The best order of 7 unequal ions in a linear harmonic trap

7 classical particles move on the x axis: 3 of kind A (charge q = 1, trap energy 0.5x²), 2 of kind B (charge q = 2, trap energy x²) and 2 of kind C (charge q = 4, trap energy 2x²). A pair at distance r adds qq′/r. Find the order in the ground state, and enclose its energy E₀.

Bounds, including the cost of other orders, are rounded outwards (lower ones down, upper ones up), and the closest rival's energy down and its slack up. Percentages come from the printed bounds.

Clusters first. Write each trap energy as kx²/2. The k total 15, so Lagrange's identity bounds the trap energy below by Σ_pairs kk′r²/30, and each pair can be minimized alone.
pair | number | energy | best r | minimum
AA | 3 | (1/30)r² + 1/r | 2.466 | 0.6082
AB | 6 | (1/15)r² + 2/r | 2.466 | 1.2164
AC | 6 | (2/15)r² + 4/r | 2.466 | 2.4329
BB | 1 | (2/15)r² + 4/r | 2.466 | 2.4329
BC | 4 | (4/15)r² + 8/r | 2.466 | 4.8658
CC | 1 | (8/15)r² + 16/r | 2.466 | 9.7315
So E₀ ≥ 55.34. The sum of a triple's three such pair energies has the minimum (certified as below) AAA 2.036 (×1), ABA 3.316 (×6), ACA 5.800 (×6), ABB 5.346 (×3), ACB 9.112 (×12), ACC 15.638 (×3), BCB 13.263 (×2), BCC 21.384 (×2). Each pair lies in 5 triples, and dividing the total by 5 gives E₀ ≥ 59.66. The 35 clusters of 4, divided by 10, give 63.47. The 21 clusters of 5, divided by 10, give 66.62.

In a fixed order each pair energy is convex in x′ − x, so it lies above its tangent at trial positions, a constant force qq′/r². The particles then decouple. With G the net force on one from the others, minimizing kx²/2 − Gx gives E ≥ E_trial − Σ (kx − G)²/(2k) for that whole order. Take AABCCBA at −3.31, −2.55, −1.71, −0.51, 0.93, 2.21, 3.2. For each later particle, a row gives the distance, the pair energy and the force on that particle.
A₁ | 0.76, 1.3158, 1.731 | 1.6, 1.25, 0.781 | 2.8, 1.4286, 0.51 | 4.24, 0.9434, 0.222 | 5.52, 0.3623, 0.066 | 6.51, 0.1536, 0.024
A₂ | 0.84, 2.381, 2.834 | 2.04, 1.9608, 0.961 | 3.48, 1.1494, 0.33 | 4.76, 0.4202, 0.088 | 5.75, 0.1739, 0.03
B₃ | 1.2, 6.6667, 5.556 | 2.64, 3.0303, 1.148 | 3.92, 1.0204, 0.26 | 4.91, 0.4073, 0.083
C₄ | 1.44, 11.1111, 7.716 | 2.72, 2.9412, 1.081 | 3.71, 1.0782, 0.291
C₅ | 1.28, 6.25, 4.883 | 2.27, 1.7621, 0.776
B₆ | 0.99, 2.0202, 2.041
particle | G | kx | slack
A₁ | −3.334 | −3.31 | 0.000288
A₂ | −2.512 | −2.55 | 0.000722
B₃ | −3.432 | −3.42 | 3.60×10⁻⁵
C₄ | −2.061 | −2.04 | 5.51×10⁻⁵
C₅ | 3.757 | 3.72 | 0.000171
B₆ | 4.337 | 4.42 | 0.00172
A₇ | 3.245 | 3.2 | 0.00101
The rows' pair energies sum to 5.4537 + 6.0853 + 11.1247 + 15.1305 + 8.0121 + 2.0202, and the trap adds 23.9075. The minimum for AABCCBA is therefore in [71.7299, 71.7340].

trial for AABCCBA | lower | upper | gap/E₀
equal spacing 1.1 from −3.5, matched to the equilibrium | 58 | 75 | 24%
equilibrium rounded to 0.1 | 71.47 | 71.76 | 0.40%
equilibrium rounded to 0.01 | 71.7299 | 71.7340 | 0.0057%
equilibrium rounded to 0.001 | 71.733531 | 71.733556 | 3.5×10⁻⁵%
Measured from the final upper bound, the cluster bounds leave 23%, 17%, 12% and 7.1%.

The closest rival, AACCBBA, taken at −3.23, −2.44, −1.32, 0.13, 1.3, 2.28, 3.26, has the unbalanced forces −0.01, −0.016, −0.018, 0.067, −0.036, 0.026, −0.003, so it can't go below its energy less its slack, 71.847 − 0.002 = 71.845. Certifying all 108 orders (up to reflection) at their equilibria, in interval arithmetic, took 0.2 s. The table has the lowest 14 and the highest two.
rank | order | spacings | E, at least
1 | AABCCBA | 0.76, 0.84, 1.20, 1.44, 1.28, 1.00 | 71.733552
2 | AACCBBA | 0.79, 1.12, 1.45, 1.17, 0.98, 0.98 | 71.847
3 | ABACCBA | 0.97, 0.80, 0.99, 1.44, 1.27, 1.00 | 71.860
4 | AACBCBA | 0.79, 1.11, 1.16, 1.15, 1.27, 1.00 | 71.957
5 | ABCACBA | 0.99, 1.26, 0.96, 0.96, 1.26, 0.99 | 71.975
6 | AABCCAB | 0.76, 0.84, 1.20, 1.44, 1.05, 0.89 | 72.008
7 | AAACCBB | 0.76, 0.66, 1.02, 1.43, 1.21, 1.09 | 72.036
8 | ABACCAB | 0.97, 0.80, 0.99, 1.43, 1.05, 0.88 | 72.135
9 | AACCBAB | 0.79, 1.12, 1.45, 1.16, 0.78, 0.85 | 72.173
10 | AABCBCA | 0.76, 0.83, 1.19, 1.15, 1.19, 1.31 | 72.202
11 | ABCCAAB | 1.00, 1.27, 1.43, 0.97, 0.61, 0.85 | 72.211
12 | AACBCAB | 0.79, 1.11, 1.16, 1.15, 1.04, 0.88 | 72.236
13 | AACACBB | 0.79, 1.11, 0.97, 0.96, 1.20, 1.08 | 72.240
14 | ABCACAB | 0.99, 1.26, 0.96, 0.96, 1.04, 0.88 | 72.255
107 | CAAABBC | 0.97, 0.53, 0.51, 0.65, 0.85, 1.20 | 75.43
108 | CBAAABC | 1.19, 0.67, 0.50, 0.50, 0.67, 1.19 | 75.61
The first equilibrium's energy is at most 71.733553. So 71.733552 ≤ E₀ ≤ 71.733553, and the ground state is AABCCBA. Any inequivalent order costs at least 0.11 more, about 0.15% of E₀.